Glauber dynamics of the Ising antiferromagnet in a field on the honeycomb lattice with a site on every edge

Every site of the honeycomb lattice with a site on every edge (each corner site has 3 neighbours; each edge site has 2 neighbours) has a spin + or −. A configuration's weight has a factor 2/5 per bond with equal spins and 5 per +. At rate 1 each site is redrawn given the rest. Bound the generator's least nonzero decay rate Δ, for all large periodic systems whose sides are multiples of 6 cells.

All bounds and ranges are rounded outwards (lower limits down, upper ones up). The percentage width comes from the printed bounds.

Dobrushin's bound. A one-site difference between two coupled copies heals at rate 1. It spreads to a neighbour no faster than its influence, the total variation by which it changes that neighbour's law. So Δ ≥ 1 − Σ influence. Throughout, outside neighbours are treated as independent, even if shared or adjacent, which only adds cases. A site's law, as one neighbour (the partner) changes, with one row for each value of its odds:
other neighbours | odds +:− without the partner | P(+) if the partner is +, − | influence
corner site:
++ | 4:5 | 8/33, 2/3 | 14/33
+− | 5:1 | 2/3, 25/27 | 7/27
−− | 125:4 | 25/27, 625/633 | 350/5697
edge site:
+ | 2:1 | 4/9, 5/6 | 7/18
− | 25:2 | 5/6, 125/129 | 35/258
Here weighting corner and edge sites 34:29 multiplies each term by the neighbour's weight over the site's, and 1 − max((87/34)·7/18, (68/29)·14/33) gives Δ ≥ 1/204.

Pairs. Minus the generator is a sum H of projectors hₓ = 1 − (conditional average over site x), which commute unless adjacent, so H² ≥ H + Σ{h,h′} over bonds. Also {h,h′} ≥ −c(th + h′/t) for any t > 0, with c the two sites' maximal correlation given the rest. The largest distinct values:
their odds without each other | joint weights | c²
4:5, 2:1 | [[8,10], [25,5]] | 210²/(18·30·33·15) = 49/297
4:5, 25:2 | [[40,8], [125,4]] | 840²/(48·129·165·12) = 0.0576
5:1, 2:1 | [[20,25], [10,2]] | 210²/(45·12·30·27) = 49/486
5:1, 25:2 | [[250,50], [125,4]] | 5250²/(300·129·375·54) = 0.0352
125:4, 2:1 | [[500,625], [40,8]] | 21000²/(1125·48·540·633) = 0.0239
125:4, 25:2 | [[3125,625], [250,8]] | 0.00833
So c ≤ 0.4062. Then weighting corner and edge sites 49:40 multiplies each term by the neighbour's weight over the site's, and 1 − max((120/49)·0.4062, (49/20)·0.4062) gives Δ ≥ 0.00481.

The coefficient of h may depend on the other sites, which h leaves alone. An exact check shows {h,h′} + ah + a′h′ ≥ 0 with these a, listed by the site's odds without its partner, for partner +, −:
corner site: 4:5 → 0.27, 0.42; 5:1 → 0.2, 0.38; 125:4 → 0.05, 0.27
edge site: 2:1 → 0.4, 0.65; 25:2 → 0.16, 0.4
Over its bonds, a site's a add up to 3·0.27 = 0.81 amid +++ (corner); 0.42 + 2·0.2 = 0.82 amid ++− (corner); 2·0.38 + 0.05 = 0.81 amid +−− (corner); 3·0.27 = 0.81 amid −−− (corner); 2·0.4 = 0.8 amid ++ (edge); 0.65 + 0.16 = 0.81 amid +− (edge); 2·0.4 = 0.8 amid −− (edge). The largest possible sum is 0.82, so Δ ≥ 0.18.

Clusters. A semidefinite program shares the products in H² among the bonds and the connected sets of k sites, so that each set's Σb{h,h′} + Σah is ≥ 0 for every boundary. Then Δ ≥ 1 − Σa, summed over the sets that contain a site.
k | shapes | boundary cases | Δ ≥ (each a constant) | Δ ≥ (each a depends on the neighbours) | unknowns in the latter | seconds
2 | 1 | 6 | 0.00506 | 0.200 | 10 | 0.02
3 | 2 | 18 | 0.228 | 0.244 | 33 | 0.07
4 | 2 | 22 | 0.235 | 0.256 | 48 | 0.2
5 | 3 | 37 | 0.256 | 0.264 | 80 | 2
Without the positive products of non-neighbours, k = 5 gives 0.224.

Upper bound. Δ ≤ ⟨H²⟩/⟨H⟩ for any test function. Take Σεₓuₓ, with u = 1, −1 on +, − and ε alternating in sign. With dₓ = hₓuₓ, the ratio is 1 + 2Σ_bonds Re(ε*ε′)⟨dd′⟩/Σ_sites |ε|²⟨d²⟩. Each average lies between its extremes over all boundary conditions of a surrounding patch:
patch | ⟨d²⟩ corner | ⟨d²⟩ edge | ⟨dd′⟩ | Δ ≤
5 sites (0.02 s) | 0.572 to 0.748 | 0.415 to 0.826 | 0.134 to 0.28 | 0.596
10 sites (0.03 s) | 0.625 to 0.722 | 0.502 to 0.666 | 0.15 to 0.206 | 0.478
14 sites (0.04 s) | 0.671 to 0.715 | 0.526 to 0.64 | 0.164 to 0.203 | 0.413
20 sites (1 s) | 0.674 to 0.704 | 0.538 to 0.591 | 0.171 to 0.189 | 0.355
Per cell, the last is 1 + (−12·0.171)/(2·0.704 + 3·0.591). So 0.264 ≤ Δ ≤ 0.355, a width of 26% of the upper bound.